A sum of squares for the Ising model in a tilted field on an infinite comb

Each site has a spin ½ with Pauli matrices X, Y, Z, and a string is a product of these. H is the sum of h over all shifts of the site numbers by multiples of 2. Enclose the ground-state energy per cell, e₀, for
  (a) h = −3Z₁Z₂ − 3Z₁Z₃ − 3X₁ − 3X₂ − Z₁ − Z₂
  (b) h = −2Z₁Z₂ + 2Z₁Z₃ − X₁ − 5X₂ − 2Z₁ − Z₂
  (c) h = −Z₁Z₂ + Z₁Z₃ − X₁ − X₂ − Z₁ − 2Z₂

Bounds are rounded outwards (lower ones down, upper ones up). Unless stated otherwise, percentages come from the rounded numbers as printed.

(a) Giving each term its own lowest eigenvalue, e₀ ≥ −14. The aim is to write the energy as a constant plus squares A†A, whose means cannot be negative. H is unchanged by shifts. Average the ground state over them, and write ≃ between operators that then have equal means. In A†A, two strings with real coefficients leave a cross term only if they commute, and a relative factor i reverses that. Take
  A₁ = 2 − X₁ − 2Z₁
    A₁² = 9 − 4X₁ − 8Z₁
  A₂ = 3 + 2Z₁Z₃ − 9Z₃Z₄ + 2Z₃ + 6iZ₃Y₄
    A₂†A₂ = 134 + 12Z₁Z₃ − 54Z₃Z₄ + 12Z₃ − 36Z₁Z₄ + 8Z₁ − 36Z₄ − 108X₄ ≃ 134 + 12Z₁Z₃ − 54Z₁Z₂ + 20Z₁ − 36Z₁Z₄ − 36Z₂ − 108X₂
  A₃ = 6Z₁ − 9Z₃ + 3Z₄ + 5iY₃ − 3iY₁Z₃ − 2iY₃Z₅
    A₃†A₃ = 164 − 108Z₁Z₃ + 36Z₁Z₄ − 36X₁Z₃ − 54Z₃Z₄ − 90X₃ + 36X₃Z₅ − 20Z₅ ≃ 164 − 108Z₁Z₃ + 36Z₁Z₄ − 54Z₁Z₂ − 90X₁ − 20Z₁
Let W = 9A₁² + 2A₂†A₂ + 2A₃†A₃, and compare it with the energy term by term:
operator | coefficient in W | in 72h
Z₁Z₂ | 2·(−54) + 2·(−54) = −216 | −216
Z₁Z₃ | 2·12 + 2·(−108) = −192 | −216
X₁ | 9·(−4) + 2·(−90) = −216 | −216
X₂ | 2·(−108) = −216 | −216
Z₁ | 9·(−8) + 2·20 + 2·(−20) = −72 | −72
Z₂ | 2·(−36) = −72 | −72
Z₁Z₄ | 2·(−36) + 2·36 = 0 | 0
1 | 9·9 + 2·134 + 2·164 = 677 | 0
So 72h ≃ W − 677 − 24Z₁Z₃. As ⟨W⟩ ≥ 0 and no string's mean exceeds 1 in size, e₀ ≥ (−677 − 24)/72 = −701/72 ≥ −9.7362.

For an upper bound, take the state (unnormalized, with Z = 1 on ↑), repeated every two sites:
  6|↑↑⟩ + 2|↑↓⟩ + |↓↑⟩ + |↓↓⟩ on sites 1 and 2, with ⟨X₁⟩ = 8/21, ⟨Z₁⟩ = 19/21, ⟨X₂⟩ = 13/21, ⟨Z₂⟩ = ⟨Z₁Z₂⟩ = 16/21
A term's mean is the product of its parts' means in the blocks. This gives ⟨h⟩ = −3·(16/21) − 3·(19/21)·(19/21) − 3·(8/21) − 3·(13/21) − 19/21 − 16/21 = −461/49 ≤ −9.4081.

Hence −9.7362 ≤ e₀ ≤ −9.4081, a gap of 3.5% of the trial energy's depth below the spectrum's mean (at 0). A ring of 12 sites gives −9.498 (uncertified). Of the unrounded lower bound's slack in that ring, in shares rounded to add up, the squares in turn hold 8%, 14%, 62%, and the leftover terms 16%.

(b) Term by term, e₀ ≥ −13. Average as before. Take
  A₁ = 6 − 2Z₁Z₂ − 5X₂ − Z₂
    A₁² = 66 − 24Z₁Z₂ − 60X₂ − 12Z₂ + 4Z₁
  A₂ = 8 + 8Z₁Z₃ − 2Z₁ − 4X₃ − 3Z₃ − iY₃ − iY₁Z₃ + iZ₃Y₅
    A₂†A₂ = 160 + 140Z₁Z₃ − 80Z₁ − 58X₃ − 88Z₃ − 16X₁ + 4X₁Z₃ + 8Y₁Y₃ − 8Y₃Y₅ − 2Y₁Y₅ ≃ 160 + 140Z₁Z₃ − 168Z₁ − 74X₁ + 4X₁Z₃ − 2Y₁Y₅
Let W = 6A₁² + A₂†A₂:
operator | in W | in 72h
Z₁Z₂ | 6·(−24) = −144 | −144
Z₁Z₃ | 140 | 144
X₁ | −74 | −72
X₂ | 6·(−60) = −360 | −360
Z₁ | 6·4 − 168 = −144 | −144
Z₂ | 6·(−12) = −72 | −72
X₁Z₃ | 4 | 0
Y₁Y₅ | −2 | 0
1 | 6·66 + 160 = 556 | 0
So 72h ≃ W − 556 + 4Z₁Z₃ + 2X₁ − 4X₁Z₃ + 2Y₁Y₅. Thus e₀ ≥ (−556 − 4 − 2 − 4 − 2)/72 = −71/9 ≥ −7.8889.

For an upper bound, take these blocks side by side, repeated every four sites:
  2|↑↑⟩ + |↑↓⟩ + 5|↓↑⟩ + 6|↓↓⟩ on sites 1 and 2, with ⟨X₁⟩ = 16/33, ⟨Z₁⟩ = −28/33, ⟨X₂⟩ = 32/33, ⟨Z₂⟩ = −4/33, ⟨Z₁Z₂⟩ = 7/33
  2|↑↑⟩ + |↑↓⟩ on sites 3 and 4, with ⟨X₃⟩ = 0, ⟨Z₃⟩ = 1, ⟨X₄⟩ = 4/5, ⟨Z₄⟩ = ⟨Z₃Z₄⟩ = 3/5
The terms of h and of its shift by 2 give e₀ ≤ [−2·(7/33) + 2·(−28/33) − 16/33 − 5·(32/33) − 2·(−28/33) + 4/33 − 2·(3/5) + 2·(−28/33) − 5·(4/5) − 2 − 3/5]/2 = −227/30 ≤ −7.5666.

Hence −7.8889 ≤ e₀ ≤ −7.5666, a gap of 4.3% of the trial energy's depth below the spectrum's mean (at 0). A ring of 12 sites gives −7.642. The squares hold 15%, 36%, and the leftover terms 49%.

(c) Term by term, e₀ ≥ −7. Average as before. Take
  A₁ = 6 − 3Z₁Z₂ − 6X₂ + 2Z₁ − 3Z₂ − 4iY₂
    A₁†A₁ = 110 − 48Z₁Z₂ − 48X₂ + 42Z₁ − 96Z₂
  A₂ = 4 + 2Z₁Z₃ − 3Z₁ − 7Z₃ + 4iY₃ + iZ₁Y₃
    A₂†A₂ = 95 + 58Z₁Z₃ − 44Z₁ − 68Z₃ + 2Z₁X₃ − 52X₃ ≃ 95 + 58Z₁Z₃ − 112Z₁ + 2Z₁X₃ − 52X₁
Let W = 5A₁†A₁ + 4A₂†A₂:
operator | in W | in 240h
Z₁Z₂ | 5·(−48) = −240 | −240
Z₁Z₃ | 4·58 = 232 | 240
X₁ | 4·(−52) = −208 | −240
X₂ | 5·(−48) = −240 | −240
Z₁ | 5·42 + 4·(−112) = −238 | −240
Z₂ | 5·(−96) = −480 | −480
Z₁X₃ | 4·2 = 8 | 0
1 | 5·110 + 4·95 = 930 | 0
So 240h ≃ W − 930 + 8Z₁Z₃ − 32X₁ − 2Z₁ − 8Z₁X₃. Thus e₀ ≥ (−930 − 8 − 32 − 2 − 8)/240 = −49/12 ≥ −4.0834.

For an upper bound, take the state, repeated every two sites:
  6|↑↑⟩ + |↑↓⟩ + 3|↓↑⟩ + |↓↓⟩ on sites 1 and 2, with ⟨X₁⟩ = 38/47, ⟨Z₁⟩ = ⟨Z₁Z₂⟩ = 27/47, ⟨X₂⟩ = 18/47, ⟨Z₂⟩ = 43/47
This gives ⟨h⟩ = −27/47 + (27/47)·(27/47) − 38/47 − 18/47 − 27/47 − 2·(43/47) = −8483/2209 ≤ −3.8401.

Hence −4.0834 ≤ e₀ ≤ −3.8401, a gap of 6.3% of the trial energy's depth below the spectrum's mean (at 0). A ring of 12 sites gives −3.926. The squares hold 6%, 42%, and the leftover terms 52%.